Spin-polarized electrons in the n = 1 Landau level at ν = 1/9 with Rytova–Keldysh repulsion: bounds in the thermodynamic limit

Spin-polarized electrons are restricted to the n = 1 Landau level of the infinite plane, at filling ν = 1/9. In units of the magnetic length ℓ and e²/ℓ, the potential's Fourier transform is 2πf(q)/q with f = 1/(1 + 5 q), the level's form factor is F(q) exp(−q²/4) with F = 1 − (1/2) q², and a uniform background cancels the q = 0 term. Bound e, the least energy per particle of a translation-invariant state.

Bounds are rounded outwards (lower ones down, upper ones up). Gaps come from the printed numbers.

A full level has the exchange energy −X, with X = ½∫ f F² exp(−q²/2) dq ≈ 0.149325 (rounded up), and uniform Hartree–Fock has e₀ = −νX ≈ −0.01659. Fourier components b_G of the local filling add Σ b_G² U(G)/(2ν), where U is the direct minus the exchange potential. These periodic states (the crystals are triangular), averaged over translations, bound e from above. Each shows its first shells with |b_G| > 0.002, with U at the unrounded G, and r collects the other shells and the rounding.
Stripes of wave number 0.9, G ≈ 0.90, 1.80, 2.70: e₀ + (9/2)·[2·0.109²·(−0.225) + 2·0.102²·(−0.242) + 2·0.092²·(−0.220) + r] ≤ −0.101, with r ≈ −0.0048.
Electron crystal, G ≈ 0.90, 1.56, 1.80: e₀ + (9/2)·[6·0.091²·(−0.224) + 6·0.061²·(−0.250) + 6·0.050²·(−0.242) + r] ≤ −0.12005, with r ≈ −0.00265.
Two-electron bubbles, G ≈ 0.63, 1.10, 1.27: e₀ + (9/2)·[6·0.090²·(−0.087) + 6·0.057²·(−0.253) + 6·0.044²·(−0.257) + r] ≤ −0.089, with r ≈ −0.004.
Three-electron bubbles, G ≈ 0.52, 0.90, 1.04: e₀ + (9/2)·[6·0.090²·0.064 + 6·0.057²·(−0.224) + 6·0.043²·(−0.248) + r] ≤ −0.053, with r ≈ −0.0041.

The pair projector on relative angular momentum m has the Fourier transform 4π L_m(q²) exp(−q²/2), with Laguerre's L_m. A positive-definite interaction costs at least its Hartree energy less its self-energy, which for that projector is ν − (−1)^m per particle. Pairs with even m don't occur, so their energies can be changed freely, and the others can be lowered. So add any pair energies w_m with w_m ≤ 0 for odd m and P(q) = f F² + 2q Σ w_m L_m(q²) ≥ 0 for q ≥ 0. Then e ≥ −X − (8/9) Σ_even w_m + (10/9) Σ_odd w_m.
With w₀, …, w₄ = −0.0253, −0.0133, −0.0135, −0.0049, 0, Σ w_m L_m(x) = −0.057 + 0.055 x − 0.0282 x²/2! + 0.0049 x³/3!, at x = q². An exact root count shows P ≥ 0, with local minima of 0.00016 at q ≈ 1.20 and 0.0011 at q ≈ 2.66. So e ≥ −0.149325 + (−8/9)·(−0.0388) + (10/9)·(−0.0182) ≥ −0.13506.
With w₀, …, w₈ = −0.0547, −0.0334, −0.0295, −0.0165, −0.0088, −0.0047, −0.002, −0.0008, 0.0001, Σ w_m L_m(x) = −0.1503 + 0.2174 x − 0.2228 x²/2! + 0.1611 x³/3! − 0.0833 x⁴/4! + 0.0279 x⁵/5! − 0.0048 x⁶/6! + 0.0001 x⁸/8!, at x = q². An exact root count shows P ≥ 0, with local minima of 0.00023 at q ≈ 0.99, 0.0015 at q ≈ 1.96, 0.028 at q ≈ 3.03 and 1.2 at q ≈ 4.31. So e ≥ −0.149325 + (−8/9)·(−0.0949) + (10/9)·(−0.0554) ≥ −0.12653.

The table gives nearly the best such bound, with w_m to six places, as more m are used, so its rows are separate certificates that can beat the more coarsely rounded working above. It also describes the dual optimum (uncertified): the rings where P = 0, which carry all its structure factor, and its pairs per particle in each channel, which would be 2/9 without correlations.
m ≤ | e ≥ | gap | first rings, q | pairs, m = 1, 3, … | time
0 | −0.14933 | 28% | – | – | 40 ms
2 | −0.14933 | 28% | – | – | 0.1 s
4 | −0.13499 | 14% | 1.20, 2.67 | 0, 0 | 0.1 s
6 | −0.12887 | 8.5% | 1.06, 2.22, 3.60 | 0, 0, 0 | 0.3 s
8 | −0.12586 | 5.6% | 0.98, 1.97, 3.08 | 0, 0, 0, 0 | 0.4 s
12 | −0.12367 | 3.5% | 0.92, 1.73, 2.58 | 0, 0, 0, 0 | 0.4 s
20 | −0.12335 | 3.2% | 0.90, 1.66, 2.43 | 0, 0, 0, 0 | 0.6 s
32 | −0.12333 | 3.2% | 0.90, 1.64, 2.22 | 0, 0, 0, 0 | 2 s
So −0.12333 ≤ e ≤ −0.12005, with the lower bound from the row m ≤ 32, whose own certificate isn't printed. Gaps are shares of e₀ − (−0.12005) = 0.10346, and include the trial state's error.

Other fillings, with m ≤ 20:
ν | e ≥ | e ≤ | best state tried
1/6 | −0.13288 | −0.12745 | electron crystal
1/4 | −0.13944 | −0.13121 | electron crystal
1/3 | −0.14167 | −0.13208 | electron crystal
2/5 | −0.14286 | −0.13356 | two-electron bubbles
1/2 | −0.14446 | −0.13549 | two-electron bubbles